Temple's inequality for a linear potential on the half-line

A particle on the half-line x > 0, with ψ(0) = 0, has H = −d²/dx² + V with V = x/2 (ħ²/2m = 1). E₀ is its lowest energy. Enclose E₀ from the mean and variance of H in simple states, with a proved bound on the next level.

Bounds are rounded outwards (lower ones down, upper ones up). Gaps and percentages come from the rounded numbers as printed.

Writing ψ = xf(x) makes f a radial function in 3 dimensions, with ∇²f = f″ + 2f′/x and weight x².

Let E₁ be the next level. The Coulomb potential V₀ = −4/x has levels eₙ = −4/(n + 1)². Since
  x(V − V₀ − 14/5) = x²/2 − 14x/5 + 4 = (1/2)(x − 14/5)² + 2/25 ≥ 0
min–max gives E₁ ≥ −1 + 14/5 = 9/5.

If E₁ ≥ ρ, then (H − E₀)(H − ρ) ≥ 0, so a state of mean energy η < ρ and variance σ² gives Temple's bounds η − σ²/(ρ − η) ≤ E₀ ≤ η. Take ρ = 9/5.

For f = φ = e^(−2x/3), (H + 4/9)f = (x/2 + 4/(3x))φ. Averaging over the normalized φ², ⟨xⁿ⁺¹⟩/⟨xⁿ⟩ = 3(n + 3)/4, so ⟨1/x²⟩ = 8/9, ⟨1/x⟩ = 2/3, ⟨x⟩ = 9/4 and ⟨x²⟩ = 27/4. Then
  (f, (H + 4/9)f) = ⟨x/2 + 4/(3x)⟩ = 9/8 + 8/9 = 145/72
  ‖(H + 4/9)f‖² = ⟨x²/4 + 4/3 + 16/(9x²)⟩ = 27/16 + 4/3 + 128/81 = 5963/1296
so η = −4/9 + 145/72 = 113/72 and σ² = 5963/1296 − (145/72)² = 2827/5184. Thus E₀ ≥ 113/72 − (2827/5184)/(9/5 − 113/72) = −1189/1494 > −0.796.

For f = (1 + x)φ with φ = e^(−x), (H − 2)f = (x²/2 − 5x/2 + 1)φ. Averaging over the normalized φ², ⟨xⁿ⁺¹⟩/⟨xⁿ⟩ = (n + 3)/2, so ⟨x⟩ = 3/2, ⟨x²⟩ = 3, ⟨x³⟩ = 15/2 and ⟨x⁴⟩ = 45/2. Then
  ‖f‖² = ⟨x² + 2x + 1⟩ = 3 + 3 + 1 = 7
  (f, (H − 2)f) = ⟨x³/2 − 2x² − 3x/2 + 1⟩ = 15/4 − 6 − 9/4 + 1 = −7/2
  ‖(H − 2)f‖² = ⟨x⁴/4 − 5x³/2 + 29x²/4 − 5x + 1⟩ = 45/8 − 75/4 + 87/4 − 15/2 + 1 = 17/8
so η = 2 + (−7/2)/7 = 3/2 and σ² = (17/8)/7 − (1/2)² = 3/56. Thus E₀ ≥ 3/2 − (3/56)/(9/5 − 3/2) = 37/28 > 1.321.

So 1.321 ≤ E₀ ≤ 1.500, a gap of 12% of the zero-point energy. Numerically (uncertified) E₀ ≈ 1.4729. On the same scale the lower bounds −0.796 and 1.321 miss it by 154% and 10%, and the upper bounds 1.570 and 1.500 by 6.6% and 1.8%. With the numerical E₁ ≈ 2.575 for ρ, the last state would give about 1.4502 (uncertified).